Ising model on the garnet lattice, with J₁, J₂, W and h

The infinite garnet lattice has sites (0,2,−3), (−1,0,−2), (3,0,−2), (0,−2,−1), (2,−3,0), (−2,−1,0), (2,1,0), (−2,3,0), (0,2,1), (−3,0,2), (1,0,2), (0,−2,3), repeated with periods (4,4,4), (4,−4,4) and (−4,4,4), with metric R² = x² + y² + z². Each site has a spin σ = ±1, and H = Σ J σᵢσⱼ + Σ W σᵢσⱼσₖ − Σ h σᵢ, counting each pair once, with couplings labelled by symmetry class. W acts on every image of the equilateral triangle (2,1,0), (0,2,1), (1,0,2) (2/3 per site).

class | R² | example | pairs per site
1 | 6 | (2,1,0) to (0,2,1) | 2
2 | 14 | (−2,−1,0) to (0,2,1) | 4

Bound the ground-state energy per site, E₀, for (J₁, J₂, W, h) = (4, 2, −2, 1), (8, −2, −4, 1) and (−5, 1, 1, 1).

With spatial averages M = ⟨σ⟩, C = ⟨σᵢσⱼ⟩ and T = ⟨σᵢσⱼσₖ⟩, the energy per site is E = 2J₁C₁ + 4J₂C₂ + (2/3)WT − hM. An inequality that holds in every state of a small cluster can be averaged over all the cluster's symmetry images. That makes it a linear constraint on these moments in any configuration, periodic or not. Below, a, b, c, … are the values on a cluster's sites, in order, and brackets give the classes of their pairs. Each step adds a constraint that the last optimum violates, and minimizes E again. The steps were picked from a wider search, with the final certificate known.

For (4, 2, −2, 1), E = −M + 8C₁ + 8C₂ − (4/3)T. Term by term, E ≥ −55/3 at the moments (M, C₁, C₂, T) = (1, −1, −1, 1).
On the pair a (2,1,0), b (0,2,1) [in class 1], L₁ = ⟨(1−a)(1−b)⟩ = 1 − 2M + C₁ ≥ 0. It was −2 at the last optimum; now linear programming gives E ≥ −52/3 at (0, −1, −1, 1).
On the triangle a (−2,−1,0), b (0,2,1), c (1,0,2) [bc in class 1; ab, ac in 2], ⟨(a+b+c)²⟩ = 3 + 2C₁ + 4C₂ ≥ 1, as the sum is odd, so L₂ = 1 + C₁ + 2C₂ ≥ 0. It was −2; now E ≥ −28/3 at (0, −1, 0, 1).
On (2,1,0), (0,2,1), (1,0,2) [all pairs in class 1], (a+b+c)² ≥ 1 gives L₃ = 1 + 3C₁ ≥ 0. It was −2; now E ≥ −7 at (1/3, −1/3, −1/3, 1).
On (2,1,0), (0,2,1), (1,0,2) [all pairs in class 1; abc in T], L₄ = ⟨(1−a)(1−b)(1−c)⟩ = 1 − 3M + 3C₁ − T ≥ 0. It was −2; now E ≥ −19/3 at (−1/3, −1/3, −1/3, 1).
The certificate is E + 19/3 = 4L₂ + L₃ + (1/3)L₄ + (1 − T), in which no term is negative. From above, a search of periodic cells suggests σ = +1 only where x ≡ 1 mod 2 (12-site cell). Per cell 16 of 24 and 32 of 48 pairs are antiparallel, which matches the optimum, so E₀ = −19/3.
Relative to the ordering energy (a uniformly random configuration’s energy minus this one’s), 19/3, the gap went 189%, 174%, 47%, 11%, 0, and dropping one constraint reopens it to 84% (L₂), 32% (L₃) or 11% (L₄). For general couplings the multipliers are 2J₂ on L₂, (2J₁ − 2J₂ − h)/3 on L₃, h/3 on L₄ and (−2W − h)/3 on (1 − T). Varying h alone, the proof holds for 0 ≤ h ≤ 4. Above 4 the structure is beaten by σ = −1 only where y ≡ 1 mod 2 (12-site cell), with moments (1/3, −1/3, −1/3, −1).

For (8, −2, −4, 1), E = −M + 16C₁ − 8C₂ − (8/3)T. With L₁ to L₄, E ≥ −47/3 at (−1/3, −1/3, 1, 1).
On the sites of L₂, (b+c−a)² ≥ 1 gives L₅ = 1 + C₁ − 2C₂ ≥ 0. It was −4/3; now E ≥ −31/3 at (−1/3, −1/3, 1/3, 1).
The certificate is E + 31/3 = (11/3)L₃ + (1/3)L₄ + 4L₅ + (7/3)(1 − T). Take σ = +1 only where 3x + z ≡ 5, 7 mod 8 (12-site cell). Per cell 16 of 24 and 16 of 48 pairs are antiparallel, which matches the optimum, so E₀ = −31/3.
Relative to the ordering energy, 31/3, the gap went 52%, 0, and dropping one constraint reopens it to 71% (L₃), 6.5% (L₄) or 52% (L₅). As C₂ = 1/3 + (1/6)L₃ − (1/2)L₅, any configuration within ε of E₀ has 1/3 − (1/8)ε ≤ C₂ ≤ 1/3 + (1/22)ε.

For (−5, 1, 1, 1), E = −M − 10C₁ + 4C₂ + (2/3)T. With L₁ to L₅, E ≥ −47/3 at (1, 1, −1, −1).
On (−2,−1,0), (0,2,1) [in class 2], L₆ = ⟨(1−a)(1−b)⟩ = 1 − 2M + C₂ ≥ 0. It was −2; now E ≥ −44/3 at (0, 1, −1, −1).
On (2,1,0), (0,2,1), (1,0,2), add these lines, whose means follow the arrows:
  −(a + b + c) → −3M
  −(ab + ac + bc) → −3C₁
  3abc → 3T
Over 2³ states the least sum is −3, so L₇ = 1 − M − C₁ + T ≥ 0. It was −1; now E ≥ −14 at (0, 1, −1, 0).
The certificate is E + 14 = (1/6)L₆ + (2/3)L₇ + (28/3)(1 − C₁) + (23/6)(1 + C₂). Take σ = −1 only at (3,0,−2), (2,1,0), (−2,3,0), (0,2,1), (1,0,2), (0,−2,3), with periods (4,4,4), (4,−4,4), (−4,4,4) (12-site cell). Per cell 0 of 24 and 48 of 48 pairs are antiparallel, which matches the optimum, so E₀ = −14.
Relative to the ordering energy, 14, the gap went 12%, 4.8%, 0, and dropping one constraint reopens it to 2.4% (L₆) or 4.8% (L₇). As T = −(1/2)L₆ + L₇ − (1 − C₁) + (1/2)(1 + C₂), any configuration within ε of E₀ has −3ε ≤ T ≤ (3/2)ε.

The searches whose results were kept took 0.9 s.